Boundary terms in a cluster bound for the infinite-U Hubbard model on a two-dimensional net with triangles, four-rings, hexagons and four sites per cell at n = 3/4

Spin-½ electrons move on an infinite two-dimensional lattice with sites A, B, C and D in each cell, and the operators c are projected so that no site is doubly occupied. Each cell's bonds, with the far end's cell offset in brackets, are of five types:
  α: A–B, C–D
  β: A–C, B–D
  γ: A–D
  δ: D–A(1,0)
  ζ: A–B(1,1), C–D(1,1)
Coordination numbers are 5 for A and D, and 3 for B and C.

  H = −Σ_bonds t T_ij,

with T_ij = Σ_σ (c†_iσ c_jσ + h.c.) and n_i = n_i↑ + n_i↓. Here t = 1. There are n = 3/4 electrons per site, or 3 per cell, and e is the ground-state energy per site.

Take the cluster A00 C00 A11 B11 C11 D11 A21, with sites numbered 1 to 7 in that order. Sites are named by position, so B10 is site B of cell (1,0). Which equalities between the means of equivalent operators raise its lower bound on e most, once the weights of H's own terms are optimized?

Bounds are rounded outwards (lower ones down, upper ones up). Gaps and percentages come from the printed numbers.

Averaging a ground state over the lattice's symmetries keeps its energy and gives equivalent terms equal means. The equivalent sites are A ~ D and B ~ C. So if a cluster operator h has the same total coefficient, for each type of term, as one cell of H − μ Σ n_i, then 4e − 3μ = ⟨h⟩, which is at least the lowest level λ of h over all sectors of particle number and Sᶻ. Each bound has its own best μ, and a cluster's means refer to a mixture of the lowest states of h with the right density. The cluster has the bonds α 34 56, β 12 35 46, γ 36, δ 67, ζ 14 26. Equal weights give
  h = −(T_14 + T_26 + T_34 + T_36 + T_56 + T_67) − (2/3)(T_12 + T_35 + T_46) − μ[0.5(n_1 + n_3 + n_6 + n_7) + (2/3)(n_2 + n_4 + n_5)],
and e ≥ −0.8917 at μ ≈ 2.42. The largest sector has 210 states. Some of the means that should agree are (uncertified)
  T_12 0.248, T_35 0.423, T_46 0.298;
  T_14 0.540, T_26 0.398;
  n_1 0.758, n_3 0.636, n_6 0.538, n_7 0.902;
  n_2 0.884, n_4 0.685, n_5 0.806.
The optimized weights, at μ = 2.03, round to
  h = −0.89 T_34 − 1.11 T_56 − 0.33 T_12 − 0.45 T_35 − 1.22 T_46 − T_36 − T_67 − 0.67 T_14 − 1.33 T_26 − 0.48 n_1 − 0.89 n_3 − 2.48 n_6 − 0.21 n_7 − 0.9 n_2 − 2.21 n_4 − 0.95 n_5.
With 0, 1, 2, … electrons the lowest levels are about 0.00, −4.79, −7.44, −8.41, −9.10, −9.317, −9.317, −8.12. The proved minimum gives e ≥ [−9.3172 + 2.03 × 3]/4 = −0.8068. A separate certificate, not shown, has less rounded coefficients, and its own minimum over all particle numbers gives −0.8067.

Upper bounds come from trial states. Uncorrelated sites, filled at random, have energy 0. A Fermi sea with one fixed spin direction on each site (a net spin of 0.38 per site) gives e ≤ −0.6069. Separate strips holding 15/16 of the bonds, in matrix-product states of bond dimension 120, give e ≤ −0.6679. A gap is the distance from a lower bound to −0.6679, relative to the energy 0.6679 gained over the uncorrelated sites.

If operators F and G are equivalent in the lattice, a multiple of F − G may be added to h, and the best one forces ⟨F⟩ = ⟨G⟩. We write S_i for the spin at i and S_ij = ½ c†_i σ c_j + h.c. (σ being the Pauli matrices). For the five types of operator whose means disagree most, among simple ones on up to three orbitals, imposing just the most violated relation gives
  S_1·S_2 − S_3·S_5, with mean 0.358: e ≥ −0.8002;
  S_5·S_6 − S_3·S_4, with mean 0.203: e ≥ −0.7980;
  n_3 S_4·S_6 − n_6 S_3·S_5, with mean 0.175: e ≥ −0.7951;
  n_4 S_5·S_6 − n_5 S_3·S_4, with mean 0.165: e ≥ −0.7994;
  n_3 S_5·S_6 − n_6 S_3·S_4, with mean 0.161: e ≥ −0.7983.
Each step below makes such trials and keeps the best, reoptimizing all coefficients. An arrow is a translation, and ~ another symmetry.
step | F | G | their sites | ⟨F⟩, ⟨G⟩ before | both after | lower bound | its rise as a share of the starting gap
1 | n_3 S_4·S_6 | n_6 S_3·S_5 | A11 B11 D11 ~ D11 A11 C11 | 0.048, −0.127 | −0.029 | −0.7951 | 8.4%
2 | S_5·S_6 | S_3·S_4 | C11 D11 ~ A11 B11 | −0.112, −0.224 | −0.158 | −0.7938 | 0.9%
3 | S_4·S_56 | S_5·S_34 | B11 C11 D11 ~ C11 A11 B11 | 0.035, −0.005 | −0.007 | −0.7928 | 0.7%
4 | S_2·S_16 | S_4·S_16 | C00 A00 D11 ~ B11 A00 D11 | −0.060, −0.084 | −0.070 | −0.7915 | 0.9%
5 | S_3·S_46 | S_6·S_35 | A11 B11 D11 ~ D11 A11 C11 | −0.160, −0.182 | −0.167 | −0.7903 | 0.9%
6 | n_4 S_1·S_2 | n_2 S_4·S_6 | B11 A00 C00 ~ C00 B11 D11 | 0.029, −0.103 | −0.087 | −0.7895 | 0.6%
7 | n_1 S_2·S_4 | n_6 S_2·S_4 | A00 C00 B11 ~ D11 C00 B11 | 0.007, −0.023 | −0.010 | −0.7891 | 0.3%
8 | n_6 T_24 | n_1 T_24 | D11 C00 B11 ~ A00 C00 B11 | −0.094, −0.114 | −0.070 | −0.7886 | 0.4%
9 | S_6·S_14 | S_1·S_26 | D11 A00 B11 ~ A00 C00 D11 | −0.034, −0.054 | −0.046 | −0.7883 | 0.2%

At step 4 the largest mismatch, 0.153 between S_1·S_2 and S_4·S_6, would have gained 0.0006, against 0.0013 for the one kept.

Optimizing the weights of H's terms imposes 9 relations and gives −0.8067. Whole families add to that:
family | more relations | lower bound | share of that gap closed
+ n_k S_i·S_j | 12 | −0.7904 | 12%
+ S_i·S_j | 4 | −0.7942 | 9.0%
+ S_k·S_ij | 12 | −0.7953 | 8.2%
+ n_k T_ij | 12 | −0.8043 | 1.7%
+ n_i n_j | 4 | −0.8065 | 0.1%
+ n_k n_i n_j | 4 | −0.8065 | 0.1%
+ the families on up to two orbitals together | 8 | −0.7938 | 9.3%
+ the families on up to three orbitals together | 48 | −0.7865 | 15%
The single families' largest mismatches at the optimized weights are n_3 S_4·S_6 0.048 against n_6 S_3·S_5 −0.127; S_1·S_2 0.117 against S_3·S_5 −0.241; S_4·S_56 0.009 against S_5·S_34 −0.077; n_6 T_24 −0.223 against n_1 T_24 −0.237; n_3 n_4 0.526 against n_5 n_6 0.523; n_2 n_4 n_6 0.375 against n_1 n_2 n_4 0.371.
The last row took 3 s from a warm start, and the nine chosen relations reach 91% of its gain over their starting point.

The gap 0.1186 of the best bound splits among the terms of H by the difference of their uncertified means:
term | coefficient per site | mean in the bound | in the best trial state | part of the gap
T_ij on α bonds | −0.5 | 0.384 | 0.364 | 0.010
T_ij on β bonds | −0.5 | 0.297 | 0.357 | −0.030
T_ij on γ bonds | −0.25 | 0.434 | 0.538 | −0.026
T_ij on δ bonds | −0.25 | 0.519 | 0.148 | 0.093
T_ij on ζ bonds | −0.5 | 0.415 | 0.271 | 0.072

Result: −0.7865 ≤ e ≤ −0.6679, a gap of 18%. The lower bound comes from adding the families on up to three orbitals together, by a separate certificate that is not shown. The best mean-field energy found, −0.6069, is too high by 0.0610 to 0.1796.